Casimir inequalities for a spin-(2, ½) Heisenberg strip with two sites, one triangle and two pentagons per cell

Each cell n ∈ ℤ has spins aₙ and bₙ of lengths 2 and ½ (ħ = 1), and

H = Σₙ [aₙ·bₙ + aₙ·bₙ₊₁ + aₙ·aₙ₊₂ + bₙ·aₙ₊₂].

Bound the ground-state energy per cell, e, in exact rationals by adding angular momenta.

Bounds are rounded outwards (lower ones down, upper ones up), but a fraction's decimal after ≈ is rounded to the nearest. The gap and percentages come from the printed bounds.

Averaged over n, let x = ⟨aₙ·bₙ⟩, y = ⟨aₙ·bₙ₊₁⟩, z = ⟨aₙ·aₙ₊₂⟩ and u = ⟨bₙ·aₙ₊₂⟩, so that e = x + y + z + u. A block here is two groups of spins, with one coupling inside each and one between them. The pairs in a group of total length A add up to [A(A + 1) − Σs(s + 1)]/2, and groups of lengths A ≥ B have a scalar product in [−B(A + 1), AB]. A block's lowest level is a linear inequality on the means, and a linear program combines these.

Single bonds give x ≥ −3/2, y ≥ −3/2, z ≥ −6 and u ≥ −3/2, so e ≥ −3/2 − 3/2 − 6 − 3/2 = −21/2 = −10.5.

Blocks of three spins:
- (a₁ + b₁ + a₃)² ≥ 3/4 (spin ½ or more) puts its three pairs' sum at or above (3/4 − 2×6 − 3/4)/2, so x + z + u ≥ −6 (the last optimum had −9).
Then e = (x + z + u) + y ≥ −6 − 3/2 = −15/2 = −7.5. An optimal point is x = −1, y = −3/2, z = −5, u = 0.

Blocks of up to four spins:
- With a₁ + a₃ of length 0, 1, 2, 3 or 4, 4 b₁·(a₁ + a₃) + a₁·a₃ is at least −6, −9, −9, −8 or −6, so 4x + z + 4u ≥ −9.
- a₃·(a₁ + b₄ + a₅) ≥ −2×(9/2 + 1), so y + 2z ≥ −11 (was −23/2).
Then e = (1/4)(4x + z + 4u) + (5/8)y + (3/8)(y + 2z) ≥ −9/4 − 15/16 − 33/8 = −117/16 = −7.3125. An optimal point is x = −1/16, y = −3/2, z = −19/4, u = −1. Such blocks of five or six gain nothing in x, y, z and u alone.

Bring in the uncoupled p = ⟨bₙ·aₙ₊₁⟩, q = ⟨bₙ·bₙ₊₁⟩ and r = ⟨aₙ·bₙ₊₃⟩, which must cancel in the end:
- With a₁ + b₂ + a₃ of length ½, 3/2, 5/2, 7/2 or 9/2, 3 b₁·(a₁ + b₂ + a₃) + a₁·b₂ + a₁·a₃ + b₂·a₃ is at least −33/4, −33/4, −29/4, −21/4 or −9/4, so 3x + y + z + 3u + p + 3q ≥ −33/4.
- With a₁ + b₁ + b₂ of length 1, 2 or 3, 2 a₃·(a₁ + b₁ + b₂) + 3 (a₁·b₁ + a₁·b₂ + b₁·b₂) is at least −6 − 33/4 = −57/4, −12 − 9/4 = −57/4 or −16 + 27/4 = −37/4, so 3x + 3y + 2z + 2u + 2p + 3q ≥ −57/4.
- With a₁ + b₁ and b₂ + a₃ of lengths (3/2, 3/2), (3/2, 5/2), (5/2, 3/2) or (5/2, 5/2), 5 (a₁ + b₁)·(b₂ + a₃) + 7 a₁·b₁ + 3 b₂·a₃ is at least −75/4 − 21/2 − 9/2 = −135/4, −105/4 − 21/2 + 3 = −135/4, −105/4 + 7 − 9/2 = −95/4 or −175/4 + 7 + 3 = −135/4, so 7x + 5y + 5z + 5u + 3p + 5q ≥ −135/4.
- With a₃ + b₄ of length 3/2 or 5/2, (a₁ + a₅)·(a₃ + b₄) + 2 a₃·b₄ is at least −15/2 − 3 = −21/2 or −25/2 + 2 = −21/2, so 2y + 2z + p + r ≥ −21/2.
- With b₁ + a₃ of length 3/2 or 5/2, −5 b₂·(b₁ + a₃) + b₁·a₃ is at least −15/4 − 3/2 = −21/4 or −25/4 + 1 = −21/4, so u − 5p − 5q ≥ −21/4.
- a₁·b₄ ≤ ½×2, so r ≤ 1.
Then e = (1/12)(3x + y + z + 3u + p + 3q) + (2/21)(3x + 3y + 2z + 2u + 2p + 3q) + (1/84)(7x + 5y + 5z + 5u + 3p + 5q) + (2/21)(4x + z + 4u) + (2/7)(2y + 2z + p + r) + (5/42)(u − 5p − 5q) − (2/7)r ≥ −11/16 − 19/14 − 45/112 − 6/7 − 3 − 5/8 − 2/7 = −101/14 ≈ −7.2143. An optimal point is x = −2/7, y = −10/7, z = −33/7, u = −11/14, p = 11/14, q = 3/28, r = 1.

All two-group blocks of up to six among nine consecutive spins (ordered a₁, b₁, a₂, …), with 16 unknowns, give e ≥ −6.5665 from 16 inequalities, a separate certificate that is not printed. The uncoupled p, q and r were picked with hindsight, by trying subsets of the means in this program's certificate.

From above, take products of blocks in which two groups at full length are coupled to their least total spin. The projection theorem gives the moments, and a bond between blocks has their product. Periods of 1, 2, 3 and 4 cells were searched.
- Single spins, repeated every four cells: point a₁, b₁, a₂, b₄ up and b₂, a₃, b₃, a₄ down. Then x = (2×1 − 2×1)/4 = 0, y = −1, z = −4 and u = (−2×1 + 2×1)/4 = 0, so e ≤ −5.
- Pairs: nothing lower was found.
- Up to four spins, repeated every four cells: couple a₁ + a₂ (spin 4) with b₂ to total spin 7/2, pointing up, so that, for example, ⟨a₁·b₂⟩ = −5/4, ⟨aᶻ₁⟩ = 35/18 and ⟨bᶻ₂⟩ = −7/18; likewise a₃ + a₄ with b₄, pointing down; point b₁ up and b₃ down. Then x = (2×35/36 − 2×5/4)/4 = −5/36, y = (−2×5/4 − 2×35/36)/4 = −10/9, z = −1225/324 and u = (−2×35/36 + 2×245/324)/4 = −35/324, so e ≤ −185/36 ≈ −5.1389.

Numerically, locally translation-invariant density matrices on 7 spins certify e ≥ −7.042 (1 s for the best cluster tried), and a matrix-product state of bond dimension 32 certifies e ≤ −5.986 (2 s). The gap between the rational bounds −6.5665 (from all two-group blocks) and −185/36 is 1.43, about 24% of |e| ≈ 5.986.

The matrix-product state has x = −0.1034, y = −1.2555, z = −4.4611, u = −0.1667, p = 0.8920, q = 0.0054 and r = 0.8631 (uncertified). Its excess over −101/14, which includes its own error, is the sum of each inequality's slack times its multiplier:

inequality | slack | multiplier | product
3x + y + z + 3u + p + 3q ≥ −33/4 | 2.6313 | 1/12 | 0.2193
3x + 3y + 2z + 2u + 2p + 3q ≥ −57/4 | 2.7179 | 2/21 | 0.2588
7x + 5y + 5z + 5u + 3p + 5q ≥ −135/4 | 6.3127 | 1/84 | 0.0752
4x + z + 4u ≥ −9 | 3.4585 | 2/21 | 0.3294
2y + 2z + p + r ≥ −21/2 | 0.8219 | 2/7 | 0.2348
u − 5p − 5q ≥ −21/4 | 0.5963 | 5/42 | 0.0710
r ≤ 1 | 0.1369 | 2/7 | 0.0391

These products, from the rounded means, add up to 1.2276.

With coupling J on the u bonds, e = x + y + z + Ju. Keep to coupled pairs. Other blocks then matter too:
- b₂·(a₁ + a₂) ≥ −½×(4 + 1), so x + y ≥ −5/2.
- a₃·(a₁ + b₃ + b₄ + a₅) ≥ −2×(5 + 1), so x + y + 2z ≥ −12.
- b₂·(a₁ + a₄) ≥ −½×(4 + 1), so y + u ≥ −5/2.
- a₃·(a₁ + b₁ + b₄ + a₅) ≥ −2×(5 + 1), so y + 2z + u ≥ −12.

J | optimal x, y, z, u | e ≥
0 to 1 | −1, −3/2, −19/4, −1/16 | −29/4 − (1/16)J
1 to 2 | −1/16, −3/2, −19/4, −1 | −101/16 − J
2 to 4 | 7/16, −1, −19/4, −3/2 | −85/16 − (3/2)J